A quadrilateral in the magnetic field B = 0.8

The vertices are (0, 0), (9, 8), (3, 8) and (1, 4). Bound the lowest eigenvalue λ₁ of the continuum (−i∇ − A)², with curl A = B and hard walls.

Bounds, including that on |A|, are rounded outwards (lower ones down, upper ones up). Percentages come from the printed bounds.

The flux is 0.8×26/2π = 3.31 quanta. Take A = B(0.3x − 0.5y + 1.7, 0.5x − 0.3y − 0.3).

corner | A/B | squared
(0, 0) | (1.7, −0.3) | 2.98
(9, 8) | (0.4, 1.8) | 3.4
(3, 8) | (−1.4, −1.2) | 3.4
(1, 4) | (0, −1) | 1

So |A| ≤ 1.85B, and by the triangle inequality no √λₙ moves faster than 1.85 per unit of B. If the bound so carried for level n exceeds Ritz value n − 1, Lehmann–Goerisch restores tight lower bounds below n. Each step thus spends at least one level. At B = 0, where Lehmann–Goerisch starts the chain from Liu's bound on a higher level, 1.1218 ≤ λ₁ ≤ 1.1219. Each row carries one bound to the next field, checks it against the Ritz value below it, and encloses λ₁ there.

at the old B | new B | carried bound | Ritz | λ₁
λ₂₁ ≥ 13.19 | 0.005 | (√13.19 − 0.00925)² ≥ 13.12 | λ₂₀ ≤ 12.62 | 1.121 to 1.122
λ₁₉ ≥ 12.45 | 0.02 | (√12.45 − 0.02775)² ≥ 12.25 | λ₁₈ ≤ 11.90 | 1.121 to 1.122
λ₁₈ ≥ 11.78 | 0.045 | (√11.78 − 0.04625)² ≥ 11.46 | λ₁₇ ≤ 11.17 | 1.122 to 1.123
λ₁₇ ≥ 11.06 | 0.07 | (√11.06 − 0.04625)² ≥ 10.75 | λ₁₆ ≤ 10.52 | 1.123 to 1.124
λ₁₅ ≥ 10.23 | 0.125 | (√10.23 − 0.10175)² ≥ 9.589 | λ₁₄ ≤ 9.451 | 1.126 to 1.127
λ₁₄ ≥ 9.371 | 0.175 | (√9.371 − 0.0925)² ≥ 8.813 | λ₁₃ ≤ 8.724 | 1.130 to 1.131
λ₁₃ ≥ 8.651 | 0.19 | (√8.651 − 0.02775)² ≥ 8.488 | λ₁₂ ≤ 8.438 | 1.131 to 1.132
λ₁₂ ≥ 8.360 | 0.26 | (√8.360 − 0.1295)² ≥ 7.627 | λ₁₁ ≤ 7.562 | 1.140 to 1.141
λ₁₁ ≥ 7.510 | 0.295 | (√7.510 − 0.06475)² ≥ 7.159 | λ₁₀ ≤ 7.092 | 1.146 to 1.147
λ₁₀ ≥ 7.062 | 0.325 | (√7.062 − 0.0555)² ≥ 6.770 | λ₉ ≤ 6.717 | 1.151 to 1.152
λ₉ ≥ 6.689 | 0.42 | (√6.689 − 0.17575)² ≥ 5.810 | λ₈ ≤ 5.781 | 1.171 to 1.172
λ₈ ≥ 5.758 | 0.455 | (√5.758 − 0.06475)² ≥ 5.451 | λ₇ ≤ 5.422 | 1.179 to 1.180
λ₇ ≥ 5.401 | 0.555 | (√5.401 − 0.185)² ≥ 4.575 | λ₆ ≤ 4.543 | 1.207 to 1.208
λ₆ ≥ 4.535 | 0.61 | (√4.535 − 0.10175)² ≥ 4.111 | λ₅ ≤ 4.088 | 1.225 to 1.226
λ₅ ≥ 4.077 | 0.695 | (√4.077 − 0.15725)² ≥ 3.466 | λ₄ ≤ 3.429 | 1.255 to 1.256
λ₄ ≥ 3.423 | 0.8 | (√3.423 − 0.19425)² ≥ 2.741 | λ₃ ≤ 2.612 | 1.29752 to 1.29755

After 16 steps with 501 quintic functions (3.3 s), 1.29752 ≤ λ₁ ≤ 1.29755, a width of 0.017% of the magnetic shift, which is about 1.29755 − 1.1218 = 0.17575. Also 1.907 ≤ λ₂ ≤ 1.908 and 2.610 ≤ λ₃ ≤ 2.612. The Landau bound λ₁ ≥ B reaches 62% of λ₁, and the diamagnetic bound, which is the field-free 1.1218, reaches 86%. Uncertified, the field-free state has the position covariance C ≈ [0.824, 0.427; 0.427, 0.817], so its shift B² det C/tr C ≈ 0.191 in the best linear gauge is 1.09 times the true one.